The spin of six strongly repelling electrons on a seven-site cluster with 15 bonds

The seven sites have one orbital each, and the 15 bonds are 1–2–…–7, 1–5, 1–6, 1–7, 2–6, 2–7, 3–5, 3–6, 3–7 and 5–7. The Hamiltonian is H = −t Σ hᵢⱼ + U Σ nᵢ↑nᵢ↓, where hᵢⱼ = Σσ (c†ᵢσ cⱼσ + h.c.) hops along a bond. Here t = 1, so energies are in units of t.

This finite Hubbard model holds six electrons, and E(S) is its lowest energy with total spin S. Which spin does the ground state have at large U, and from which U on can that be proved?

Each U that suffices for the proof is rounded up, as are bounds marked ≤. Ratios come from the printed numbers.

The one-electron levels are −4.5114, −1, 0, 0.7589, 1, 1.7525 and 2. The fully polarized state fills the lowest six, for an energy of −2.0000 at any U. There is one hole, and the product of the matrix elements −t is negative around the loop through sites 1, 2 and 6, so Nagaoka's sign condition fails. Let T be the hopping, P project on states with no doubly occupied site, and Q = 1 − P. At U = ∞ only PTP is left.

S | multiplets in P | in Q | lowest of T | lowest of PTP
0 | 35 | 455 | −11.0228 | −2.9922
1 | 63 | 525 | −10.2639 | −2.9454
2 | 35 | 105 | −8.2639 | −2.8213
3 | 7 | 0 | −2.0000 | −2.0000

The singlet wins at U = ∞, and since that state feels no repulsion, its energy E* ≈ −2.9922 is an upper bound at every U. For another spin, let γ be the height of PTP above E*, and κ the depth of T below E*, so that Q(H − E*)Q ≥ U − κ. With B = QTP, the Schur complement shows that this spin lies above E* once U > κ + ‖B(PTP − E*)⁻¹B†‖, and more crudely once U > κ + ‖B‖²/γ. For S = 1 the crude value is about 7.2717 + 25.47/0.0468. Keeping all of QHQ gives the exact U at which the spin passes E*. Each value is rounded up and verified (0.2 s in all), and covers every larger U. S = 3 has no states in Q, and stays above E*.

S | κ | γ | ‖B‖² | U that suffices: crude | with the resolvent | with all of QHQ
1 | 7.2717 | 0.0468 | 25.47 | 552 | 516 | 507
2 | 5.2717 | 0.1709 | 18.19 | 112 | 111 | 104

So the ground state is a singlet for every U ≥ 507. The crude test asks for 1.09 times that, and the resolvent for 1.02 times. The singlet's own energy is lower at finite U, and an upper bound found at one U holds for all smaller U. Using it in place of E* extends the proof a step at a time.

from U | E(0) ≤ | first other spin to reach it | proved down to U
507 | −3.0472 | 1 | 233
233 | −3.1115 | 1 | 143
143 | −3.1860 | 1 | 98.3
98.3 | −3.2730 | 1 | 72.1
72.1 | −3.3730 | 1 | 55.1
55.1 | −3.4873 | 1 | 43.3
43.3 | −3.6172 | 1 | 34.7
34.7 | −3.7643 | 1 | 28.3

Together these prove S = 0 for all U ≥ 28.3, where we stop. Uncertified values of E(S) − E*, for the spins that depend on U, are:

U | S = 0 | S = 1 | S = 2
10 | −2.284 | −2.024 | −1.466
20 | −1.285 | −1.084 | −0.691
50 | −0.544 | −0.423 | −0.182
100 | −0.276 | −0.190 | −0.007
200 | −0.139 | −0.072 | 0.082
500 | −0.056 | −0.001 | 0.135
1000 | −0.028 | 0.023 | 0.153

Other electron numbers N < 7 go the same way.

N | E* | other S | κ | γ | ‖B‖² | U with the resolvent | with all of QHQ
2 | −7.3781 (S = 0) | 1 | −1.8667 | 1.8667 | 0.00 | 0 | 0
3 | −7.6472 (S = 1/2) | 3/2 | −2.1358 | 2.1358 | 0.00 | 0 | 0
4 | −6.6737 (S = 0) | 1 | 3.3491 | 0.0637 | 21.50 | 319 | 312
4 | the same | 2 | −1.9212 | 1.9212 | 0.00 | 0 | 0
5 | −5.1964 (S = 1/2) | 3/2 | 4.0675 | 0.0867 | 20.86 | 239 | 232
5 | the same | 5/2 | −1.4439 | 1.4439 | 0.00 | 0 | 0